A moment bootstrap for the infinite-U Hubbard model on the square bilayer at n = 5/6

Spin-½ electrons move on an infinite two-dimensional lattice with sites A and B in each cell, and the operators c are projected so that no site is doubly occupied. Each cell's bonds, with the far end's cell offset in brackets, are of two types:
  α: A–A(1,0), B–B(1,0), A–A(0,1), B–B(0,1), with t = 1
  β (between the layers): A–B, with t = 1.5
Each site has five bonds.

  H = −Σ_bonds t T_ij,

with T_ij = Σ_σ (c†_iσ c_jσ + h.c.) and n_i = n_i↑ + n_i↓. There are n = 5/6 electrons per site, or 5/3 per cell, and e is the ground-state energy per site. Which families of operators raise the lower bound on e most?

Bounds on e are rounded outwards (lower ones down, upper ones up). Gaps and percentages come from the rounded bounds.

For any operators O_a, the matrix ⟨O_a† O_b⟩ is positive semidefinite. The expectation values (moments) of a ground state averaged over the symmetries of H obey this. So the least energy of all symmetric moments that do, and that have the given density, is a lower bound, which a sum of squares certifies. Sites are named by position, so B10 is site B of cell (1,0). The equation of motion
  [c↑(A11), H] = −[c↑(A01) + c↑(A10) + c↑(A12) + c↑(A21)] − 1.5 c↑(B11) + 0.5 n(A11) [c↑(A01) + c↑(A10) + c↑(A12) + c↑(A21)] − (S(A11)·σ [c(A01) + c(A10) + c(A12) + c(A21)])↑ + 0.75 n(A11) c↑(B11) − 1.5(S(A11)·σ c(B11))↑
suggests which O to try, with S_i the spin at i and σ the Pauli matrices.

Positive density matrices on single bonds, kept throughout, give e ≥ −0.9167. At that optimum the amplitudes g = ⟨c†_i↑ c_j↑⟩ around a site have Σg² = 5 × 0.0833² ≈ 0.035, within Pauli's limit ⟨n↑⟩(1 − ⟨n↑⟩) = 0.417 × 0.583 ≈ 0.243. Operators are taken from windows: those of radius 0 to 3, counted in bonds, around the site A00 hold 1, 6, 18 and 38 sites. Taking as O every c_i and c†_i in the largest window gains nothing at this precision. That optimum has Σg² = 5 × 0.0833² ≈ 0.035. The site is empty, spin up or spin down with probabilities 0.1667, 0.41665 and 0.41665, and Cauchy–Schwarz limits Σg² to 0.1667 × 0.41665 ≈ 0.069.

Upper bounds come from trial states. Uncorrelated sites, filled at random, have energy 0. A Fermi sea with one fixed spin direction on each site (a net spin of 0.42 per site) gives e ≤ −0.6254. Separate strips holding 4/5 of the bonds, in matrix-product states of bond dimension 50, give e ≤ −0.5727. A gap is the distance from a lower bound to −0.6254, relative to the energy 0.6254 gained over the uncorrelated sites.

Each round now tries every remaining family and keeps the best. One-site operators fill the window of radius 3, and the others that of radius 2, which has 25 bonds. Here a pair i, j is a bond; l is two bonds from i; ñ_i = n_i − 2/3. Adjoints and all spin components are included. The 5-site ρ is the density matrix of the sites A00 B00 A01 B01 A10. Trials above a size limit were skipped. Each entry is the rise of the rounded lower bound, in percent of the distance 0.2913 from −0.9167 to the upper bound, and 0 stands for anything under 0.05.
family | new moments at first | round 1 | round 2 | round 3
{n_i, S_i, c†_i c_j} | 217 | 27.5 | 0.5 | 0
c_i c_j | 56 | 0 | 3.8 | 0
ñ_i c_j | 144 | 10.7 | 5.8 | kept
S_i c_j | 221 | 50.9 | kept | kept
S_i S_j | 77 | 0 | 0 | 0
c†_i c_l | 338 | 0 | 0 | 0
c_i c_l | 198 | 0 | 0 | 0.8
S_i c_l | 685 | 0 | 4.5 | not tried
S_i S_l | 251 | 0 | 0 | 0.5
5-site ρ | 467 | 13.5 | 3.8 | 3.5
Once S_i c_j is in, the gain from S_i c_l grows from 0% to 4.5%. Once S_i c_j is in, the gain from c_i c_j grows from 0% to 3.8%. Most of what {n_i, S_i, c†_i c_j} offered in round 1 is also supplied by S_i c_j. Most of what 5-site ρ offered in round 1 is also supplied by S_i c_j.

In the ladder each row adds to those above it. The last columns are some uncertified means at one optimum. Sums and limits use their unrounded values.
added | moments | largest matrix | seconds for this solve alone | lower bound | gap | T_ij on α | T_ij on β | S_i·S_j on α | S_i·S_j on β | Σg² | its Cauchy–Schwarz limit
bonds only | 7 | 2 | <0.1 | −0.9167 | 47% | 0.333 | 0.333 | −0.230 | −0.229 | 0.035 | 0.069
c_i | 32 | 38 | <0.1 | −0.9167 | 47% | 0.333 | 0.333 | −0.218 | −0.217 | 0.035 | 0.069
S_i c_j | 253 | 88 | 0.6 | −0.7685 | 23% | 0.271 | 0.302 | −0.005 | −0.009 | 0.024 | 0.069
ñ_i c_j | 515 | 138 | 1 | −0.7516 | 20% | 0.262 | 0.302 | 0.034 | −0.001 | 0.023 | 0.069
5-site ρ | 908 | 138 | 2 | −0.7415 | 19% | 0.260 | 0.296 | 0.005 | 0.005 | 0.022 | 0.069

From the bound −0.7415 after round 3, leaving out S_i c_j costs 0.1080; c_i costs 0.0821; ñ_i c_j costs 0.0160; 5-site ρ costs 0.0101.

The gap 0.1161 of the best bound splits among the terms of H by the difference of their uncertified means:
term | coefficient per site | mean in the bound | in the best trial state | part of the gap
T_ij on α bonds | −2 | 0.25974 | 0.19449 | 0.1305
T_ij on β bonds | −0.75 | 0.29592 | 0.31525 | −0.0145
These approximate parts add up to 0.1160.

Result: −0.7415 ≤ e ≤ −0.6254, a gap of 19%.